The spectral gap from a supersymmetric partner

(a) On the line let W = x³/2 + (1/2)x|x| − x/2 and H₋ = −d²/dx² + W² − W′. Its gap Δ is the slowest relaxation rate of the diffusion dX = −2W(X)dt + √2·dB. Bound Δ.
(b) As in (a), with W = 2x³ + (1/2)x|x| − x/2.

Bounds are rounded outwards (lower ones down, upper ones up). Percentages come from the rounded numbers as printed.

(a) With Q = d/dx + W, H₋ = Q†Q annihilates the normalizable exp(−∫W). QQ† has the same spectrum without that zero, so Δ is the lowest level of H = QQ† = −d²/dx² + V, with V = W² + W′. V and its ground state are even, so only x > 0 is written. For x > 0, V = x⁶/4 + x⁵/2 − x⁴/4 − x³/2 + 7x²/4 + x − 1/2.

The Bakry–Émery bound Δ ≥ inf 2W′ says nothing, as 2W′ = 3x² + 2x − 1 gets down to about −1.0.

For real w(x), integrating ‖ψ′ + wψ‖² by parts gives H = A†A + U, with A = d/dx + w and U = V + w′ − w² (w(0) = 0 leaves no boundary term). As A†A ≥ 0, Δ ≥ inf U, and a number lies under U if the difference can be written with no negative term.

With w = ax, U = x⁶/4 + x⁵/2 − x⁴/4 − x³/2 + (7/4 − a²)x² + x + a − 1/2, and inf U is largest near a = 1.65. For w = 49x/30,
  w′ = 49/30 and w² = 2401x²/900
  U = x⁶/4 + x⁵/2 − x⁴/4 − x³/2 − 413x²/450 + x + 17/15
  U − 17/15 = x²(x − 1)²(x²/4 + x + 3/2) + (3/2)x(x − 544/675)² + 3907x/151875 ≥ 0
so Δ ≥ 17/15 > 1.133.

No orthogonality is needed for an upper bound on the partner. The state ψ = e^(−a²x²/2) has ⟨xⁿ⁺²⟩/⟨xⁿ⟩ = (n + 1)/(2a²) and ⟨x⟩ = 1/(√π·a), and kinetic energy a²/2. So ⟨H⟩ = a²/2 + 15/(32a⁶) + 1/(√π·a⁵) − 3/(16a⁴) − 1/(2√π·a³) + 7/(8a²) + 1/(√π·a) − 1/2, which has a minimum near a = 1.36, and a = 4/3 gives Δ ≤ 8/9 + 10935/131072 + 243/(1024√π) − 243/4096 − 27/(128√π) + 63/128 + 3/(4√π) − 1/2 < 1.344.

So 1.133 ≤ Δ ≤ 1.344, a gap of 16% of Δ itself. Numerically (uncertified) Δ ≈ 1.3303. On the same scale the lower bound misses it by 15%, and the upper by 1.0%.

(b) For x > 0, V = 4x⁶ + 2x⁵ − 7x⁴/4 − x³/2 + 25x²/4 + x − 1/2.

The Bakry–Émery bound Δ ≥ inf 2W′ says nothing, as 2W′ = 12x² + 2x − 1 gets down to about −1.0.

With w = ax, U = 4x⁶ + 2x⁵ − 7x⁴/4 − x³/2 + (25/4 − a²)x² + x + a − 1/2, and inf U is largest near a = 2.82. For w = 14x/5,
  w′ = 14/5 and w² = 196x²/25
  U = 4x⁶ + 2x⁵ − 7x⁴/4 − x³/2 − 159x²/100 + x + 23/10
  U − 23/10 = 4x⁶ + 2x⁵ − 7x⁴/4 − x³/2 − 159x²/100 + x = x(x − 3/5)²(4x³ + 34x²/5 + 523x/108 + 25/9) + 86x⁴/675 + 32x³/375 ≥ 0
so Δ ≥ 23/10 = 2.3.

The state ψ = e^(−a²x²/2) has ⟨xⁿ⁺²⟩/⟨xⁿ⟩ = (n + 1)/(2a²) and ⟨x⟩ = 1/(√π·a), and kinetic energy a²/2. So ⟨H⟩ = a²/2 + 15/(2a⁶) + 4/(√π·a⁵) − 21/(16a⁴) − 1/(2√π·a³) + 25/(8a²) + 1/(√π·a) − 1/2, which has a minimum near a = 1.83, and a = 9/5 gives Δ ≤ 81/50 + 78125/354294 + 12500/(59049√π) − 4375/34992 − 125/(1458√π) + 625/648 + 5/(9√π) − 1/2 < 2.565.

So 2.300 ≤ Δ ≤ 2.565, a gap of 10% of Δ itself. Numerically (uncertified) Δ ≈ 2.5369. On the same scale the lower bound misses it by 9.3%, and the upper by 1.1%.